A sum of squares for spinless fermions on a star with five arms

The c are fermion operators, and n = c†c. There are N particles. Enclose the lowest eigenvalue E₀ of
  (a) H = 2n₁n₂ + 2n₁n₃ + 2n₁n₄ + 2n₁n₅ + 2n₁n₆ − (c†₁c₂ + c†₁c₃ + c†₁c₄ + c†₁c₅ + c†₁c₆ + h.c.); N = 3
  (b) H = −n₁n₂ − n₁n₃ − n₁n₄ − n₁n₅ − n₁n₆ − (c†₁c₂ + c†₁c₃ + c†₁c₄ + c†₁c₅ + c†₁c₆ + h.c.); N = 4

Bounds are rounded outwards (lower ones down, upper ones up). Unless stated otherwise, percentages come from the rounded numbers as printed.

(a) The aim is to write the energy as a constant plus squares A†A, whose means cannot be negative. H is unchanged by complex conjugation and the site permutations (2 3 4 5 6) and (2 3). Average the ground state over the group that these generate, and write ≃ between operators that then have equal means. Then H ≃ −10c†₁c₂ + 10n₁n₂. Take
  A₁ = c₁ − c₂ − c₃ − c₄ − c₆ − 2n₁c₃ − n₁c₄ − n₁c₅ + 6n₅c₁
    A₁†A₁ = n₁ + n₂ + n₃ + n₄ + n₆ + 8n₁n₃ + 3n₁n₄ + 49n₁n₅ − (c†₁c₂ + c†₁c₃ + c†₁c₄ + c†₁c₆ − c†₂c₃ − c†₂c₄ − c†₂c₆ − c†₃c₄ − c†₃c₆ − c†₄c₆ − 2n₁c†₂c₃ − n₁c†₂c₄ − n₁c†₂c₅ − 5n₁c†₃c₄ − 3n₁c†₃c₅ − 2n₁c†₃c₆ − 2n₁c†₄c₅ − n₁c†₄c₆ − n₁c†₅c₆ + 6n₅c†₁c₂ + 6n₅c†₁c₃ + 6n₅c†₁c₄ + 6n₅c†₁c₆ + h.c.) ≃ n₁ + 4n₂ − 8c†₁c₂ + 12c†₂c₃ + 60n₁n₂ + 36n₁c†₂c₃ − 48n₂c†₁c₃
  A₂ = 4c†₁ + c†₂ + c†₃ + c†₅ + c†₆ + n₁c†₂ + n₁c†₃ + n₁c†₅ + n₁c†₆ − 3n₄c†₁
    A₂†A₂ = 20 − 4n₁ − n₂ − n₃ − 15n₄ − n₅ − n₆ − 3n₁n₂ − 3n₁n₃ + 15n₁n₄ − 3n₁n₅ − 3n₁n₆ − (8c†₁c₂ + 8c†₁c₃ + 8c†₁c₅ + 8c†₁c₆ + c†₂c₃ + c†₂c₅ + c†₂c₆ + c†₃c₅ + c†₃c₆ + c†₅c₆ + 3n₁c†₂c₃ + 3n₁c†₂c₅ + 3n₁c†₂c₆ + 3n₁c†₃c₅ + 3n₁c†₃c₆ + 3n₁c†₅c₆ − 6n₄c†₁c₂ − 6n₄c†₁c₃ − 6n₄c†₁c₅ − 6n₄c†₁c₆ + h.c.) ≃ 20 − 4n₁ − 19n₂ − 64c†₁c₂ − 12c†₂c₃ + 3n₁n₂ − 36n₁c†₂c₃ + 48n₂c†₁c₃
  (Σn − 3) ≃ −3 + n₁ + 5n₂, whose mean is 0
Let W = 5A₁†A₁ + 5A₂†A₂ + 15(Σn − 3), and compare it with the energy term by term:
operator | coefficient in W | in 36H
c†₁c₂ | 5·(−8) + 5·(−64) = −360 | −360
n₁n₂ | 5·60 + 5·3 = 315 | 360
n₁ | 5 + 5·(−4) + 15 = 0 | 0
n₂ | 5·4 + 5·(−19) + 15·5 = 0 | 0
c†₂c₃ | 5·12 + 5·(−12) = 0 | 0
n₁c†₂c₃ | 5·36 + 5·(−36) = 0 | 0
n₂c†₁c₃ | 5·(−48) + 5·48 = 0 | 0
1 | 5·20 + 15·(−3) = 55 | 0
So 36H ≃ W − 55 + 45n₁n₂. As ⟨W⟩ ≥ 0 and products of n's have means in [0, 1] and the other terms in [−½, ½], E₀ ≥ −55/36 ≥ −1.5278.

For an upper bound, fill the orthogonal orbitals (0, −1, 1, −2, −1, 3), (1, 1, 1, 1, 1, 1) and (0, 1, 0, 0, −1, 0). Then γᵢⱼ = ⟨c†ᵢcⱼ⟩ is the sum of vᵢvⱼ/|v|² over the orbitals v, so γ₁₁ = γ₁₂ = γ₁₃ = γ₁₄ = γ₁₅ = γ₁₆ = 1/6, γ₂₂ = γ₅₅ = γ₆₆ = 35/48, γ₃₃ = 11/48, γ₄₄ = 5/12. By Wick's theorem, ⟨nᵢnⱼ⟩ = γᵢᵢγⱼⱼ − γᵢⱼ², so ⟨n₁n₂⟩ = ⟨n₁n₅⟩ = ⟨n₁n₆⟩ = 3/32, ⟨n₁n₃⟩ = 1/96, ⟨n₁n₄⟩ = 1/24. This gives −10·(1/6) = −5/3 from the hopping and 6·(3/32) + 2·(1/96) + 2·(1/24) = 2/3 from the interaction. So ⟨H⟩ = −1.

Hence −1.5278 ≤ E₀ ≤ −1, a gap of 32% of the energy that the trial state gains by hopping (1.667). Numerically (uncertified) E₀ ≈ −1.0000, so the lower bound has all of the slack. Of the unrounded lower bound's slack in the ground state, in shares rounded to add up, the squares in turn hold 34%, 50%, and the leftover terms 16%.

(b) Average as before. Then H ≃ −10c†₁c₂ − 5n₁n₂. Take
  A₁ = 6c₁ − 2c₂ − 6c₃ − 2c₄ − c₅ − c₆ + 4n₁c₃ − 4n₃c₁
    A₁†A₁ = 36n₁ + 4n₂ + 36n₃ + 4n₄ + n₅ + n₆ − 64n₁n₃ − (12c†₁c₂ + 36c†₁c₃ + 12c†₁c₄ + 6c†₁c₅ + 6c†₁c₆ − 12c†₂c₃ − 4c†₂c₄ − 2c†₂c₅ − 2c†₂c₆ − 12c†₃c₄ − 6c†₃c₅ − 6c†₃c₆ − 2c†₄c₅ − 2c†₄c₆ − c†₅c₆ + 8n₁c†₂c₃ + 8n₁c†₃c₄ + 4n₁c†₃c₅ + 4n₁c†₃c₆ − 8n₃c†₁c₂ − 8n₃c†₁c₄ − 4n₃c†₁c₅ − 4n₃c†₁c₆ + h.c.) ≃ 36n₁ + 46n₂ − 144c†₁c₂ + 98c†₂c₃ − 64n₁n₂ − 48n₁c†₂c₃ + 48n₂c†₁c₃
  A₂ = 4c†₁ + 5c†₂ + 4c†₃ + c†₄ + 4c†₅ + 2c†₆ − 3n₁c†₂ − 2n₁c†₃ + 2n₁c†₅ − n₁c†₆ + 8n₅c†₁
    A₂†A₂ = 78 − 32n₁ − 25n₂ − 16n₃ − n₄ + 112n₅ − 4n₆ + 21n₁n₂ + 12n₁n₃ − 148n₁n₅ + 3n₁n₆ − (8c†₁c₂ + 8c†₁c₃ + 4c†₁c₄ + 72c†₁c₅ + 4c†₁c₆ + 20c†₂c₃ + 5c†₂c₄ + 20c†₂c₅ + 10c†₂c₆ + 4c†₃c₄ + 16c†₃c₅ + 8c†₃c₆ + 4c†₄c₅ + 2c†₄c₆ + 8c†₅c₆ − 16n₁c†₂c₃ − 3n₁c†₂c₄ − 8n₁c†₂c₅ − 8n₁c†₂c₆ − 2n₁c†₃c₄ − 4n₁c†₃c₅ − 6n₁c†₃c₆ + 2n₁c†₄c₅ − n₁c†₄c₆ − 2n₁c†₅c₆ + 16n₅c†₁c₂ + 16n₅c†₁c₃ + 8n₅c†₁c₄ + 8n₅c†₁c₆ + h.c.) ≃ 78 − 32n₁ + 66n₂ − 192c†₁c₂ − 194c†₂c₃ − 112n₁n₂ + 96n₁c†₂c₃ − 96n₂c†₁c₃
  (Σn − 4) ≃ −4 + n₁ + 5n₂, whose mean is 0
Let W = 2A₁†A₁ + A₂†A₂ − 31(Σn − 4):
operator | in W | in 48H
c†₁c₂ | 2·(−144) − 192 = −480 | −480
n₁n₂ | 2·(−64) − 112 = −240 | −240
n₁ | 2·36 − 32 − 31 = 9 | 0
n₂ | 2·46 + 66 − 31·5 = 3 | 0
c†₂c₃ | 2·98 − 194 = 2 | 0
n₂c†₁c₃ | 2·48 − 96 = 0 | 0
n₁c†₂c₃ | 2·(−48) + 96 = 0 | 0
1 | 78 − 31·(−4) = 202 | 0
So 48H ≃ W − 202 − 9n₁ − 3n₂ − 2c†₂c₃. Thus E₀ ≥ (−202 − 9 − 3 − 1)/48 = −215/48 ≥ −4.4792.

For an upper bound, fill the orthogonal orbitals (0, −1, 0, 2, −1, 0), (0, −1, 1, 0, 1, −1), (4, 1, 1, 1, 1, 1) and (0, −1, −1, 0, 1, 1). Then γ₁₁ = 16/21, γ₂₂ = γ₄₄ = γ₅₅ = 5/7, γ₃₃ = γ₆₆ = 23/42, γ₁₂ = γ₁₃ = γ₁₄ = γ₁₅ = γ₁₆ = 4/21. By Wick's theorem, ⟨n₁n₂⟩ = ⟨n₁n₄⟩ = ⟨n₁n₅⟩ = 32/63, ⟨n₁n₃⟩ = ⟨n₁n₆⟩ = 8/21. This gives −10·(4/21) = −40/21 from the hopping and −3·(32/63) − 2·(8/21) = −16/7 from the interaction. So ⟨H⟩ = −88/21 ≤ −4.1904.

Hence −4.4792 ≤ E₀ ≤ −4.1904, a gap of 15% of the energy that the trial state gains by hopping (1.905). Numerically E₀ ≈ −4.1926, so the lower bound has over 99% of the slack. The squares hold 43%, 26%, and the leftover terms 31%.